How much frustration a ferromagnet on the bilayer Cairo pentagonal lattice survives, J = (−0.5, J₂, −1, −1)

Spins 1/2 sit on the infinite bilayer Cairo pentagonal lattice. Its 2D cell has twelve sites (A1 to A4, B1 to B8), and B7(0,−1) is B7 shifted by (0,−1) cells. Each cell's 26 bonds form four symmetry classes:
class 1, J₁ = −0.5: A1–B1, A1–B2, A1–B3, A1–B7(0,−1), A2–B4, A2–B5(0,1), A2–B6, A2–B8(1,0), A3–B1(1,0), A3–B2, A3–B3(1,1), A3–B7, A4–B4, A4–B5(−1,0), A4–B6(0,−1), A4–B8 (in a layer, making separate nets)
class 2, J₂ > 0: B1–B7, B2–B3(1,0), B4–B5, B6–B8 (in a layer, making dimers)
class 3, J₃ = −1: A1–A4, A2–A3 (rungs, making dimers)
class 4, J₄ = −1: B1–B8, B2–B4, B3–B5(−1,0), B6–B7 (rungs, making dimers)
H = Σ J Sᵢ·Sⱼ counts each bond once, with ħ = 1. Bound J₂*, the largest J₂ at which the fully polarized state is a ground state.

Bounds are rounded outwards (lower ones down, upper ones up), and a tiny safety margin can shift even round values. Gaps and percentages come from the printed bounds.

Let p₁, p₂, p₃, p₄ average the singlet projector Π = 1/4 − S·S by class. A cell's energy exceeds the polarized state's by 8p₁ − 4J₂p₂ + 2p₃ + 4p₄. Three spins obey aΠ₁₂ + bΠ₂₃ ≥ Π₁₃/(1/a + 1/b) for a, b > 0, like conductances in series. The path B1–A3(−1,0)–B3(0,1)–A1(0,1)–B7 spans a class-2 bond. Sharing each ferromagnetic coupling among that path's symmetry copies gives 1/2 to each of its four class-1 bonds. So J₂* ≥ 1/(4 × 2) = 1/8.

To test a magnon, tilt the spins by small angles proportional to u = 1, 1, 1, 1, 0, 2, 2, 2, −2, 0, 0, 0 on A1, A2, A3, A4, B1, B2, B3, B4, B5, B6, B7, B8, changing sign with each step along the first or second axis. A bond's Π is then proportional to (Δu)², and by class Σ(Δu)² is 16 × 1² = 16, 2 × 4² = 32, 0 and 0. So J₂* ≤ (0.5 × 16)/32 = 1/4 = 0.25.

Each of these optimized states lies below the polarized one for J₂ over its entry, by interval arithmetic.
state | J₂* ≤
24 unentangled spins, repeated by (1,1) (1,−1), with p₂ = 0.25 | 0.268
two 12-site clusters, repeated by (1,1) (1,−1), with p₂ = 0.62 | 0.259
two 12-site clusters joined by two 4-site and four 3-site gates, repeated by (1,1) (1,−1), with p₂ = 0.28 | 0.252
A search for compact bound states of two, three or four magnons found none that beats one magnon.

Spread the coefficients of 8p₁ − 4J₂p₂ + 2p₃ + 4p₄ over a cluster to make an operator W, perhaps with added terms whose weights cancel over equivalent places. If W ≥ 0, then summing its symmetry copies shows that no state lies below the polarized one, so J₂* ≥ J₂. Here are five of 35 clusters tried with tuned weights, each the best trade-off of bound and simplicity in its size range, except IV, picked as a weaker contrast:
I, B1 with three of its four neighbours and four further sites: B1, B8, A1, A3(−1,0), A4, A2(−1,0), B3, B2(−1,0)
II, a pentagon with seven of its twelve neighbours: A1, B1, B7, A3, B2, B4, A2, A4, A1(0,1), A3(−1,0), B3, B3(1,1)
III, B1 with its four neighbours and eight further sites: B1, B7, B8, A1, A3(−1,0), A4, A2(−1,0), B2, B3(0,1), A3, A1(0,1), B3, B2(−1,0)
IV, a pentagon with eight of its twelve neighbours: A1, B1, B7, A3, B2, B6, B8, A2, A4, B3, B3(1,1), B1(1,0), B7(0,−1)
V, B1 with its four neighbours and nine further sites: B1, B7, B8, B6, A1, A3(−1,0), A4, A2(−1,0), B2, B3(0,1), A3, A1(0,1), B3, B2(−1,0)
The table has the best J₂ at which a search by Newton's method certified each, to 0.001, with the number of free weights in brackets.
cluster | sites | equal weights | tuned weights | added pair terms | added four-site terms | gap relative to 0.250 | seconds
I | 8 | 0.097 | 0.124 (2) | 0.124 (5) | 0.124 (13) | 50% | 0.3
II | 12 | 0.060 | 0.124 (4) | 0.187 (14) | not run | 25% | 4
III | 13 | 0.109 | 0.154 (6) | 0.202 (21) | not run | 19% | 9
IV | 13 | 0.060 | 0.124 (5) | 0.124 (17) | not run | 50% | 7
V | 14 | 0.131 | 0.155 (8) | 0.208 (28) | not run | 17% | 29

At J₂ = 0.15, number the sites of III from 1 to 13 and share out these weights evenly:
Π, class 1, total 8: 2.21 over 1–4, 1–5; 1.36 over 2–10, 2–11; 0.01 over 3–6, 3–7; 1.32 over 4–8, 5–9; 1.77 over 4–12, 5–13; 1.33 over 8–10, 9–11
Π, class 2, total −0.6: −0.35 over 1–2; −0.25 over 12–13
Π, class 3, total 2: 2 over 4–6, 5–7
Π, class 4, total 4: 4 over 1–3
Interval Cholesky factorization proves W ≥ 0.0065 outside the polarized multiplet, where it vanishes, so J₂* ≥ 0.15. The table's 0.154 comes from a separate certificate at that J₂, with the weights tuned to seven decimals.

The best lower bound is the table's entry for V with added pair terms, whose certificate isn't printed. So 0.208 ≤ J₂* ≤ 0.250. Cluster V closes 66% of the distance from 0.125 to 0.250. No state tried beats the single magnon's 0.250, but the bounds leave room for one.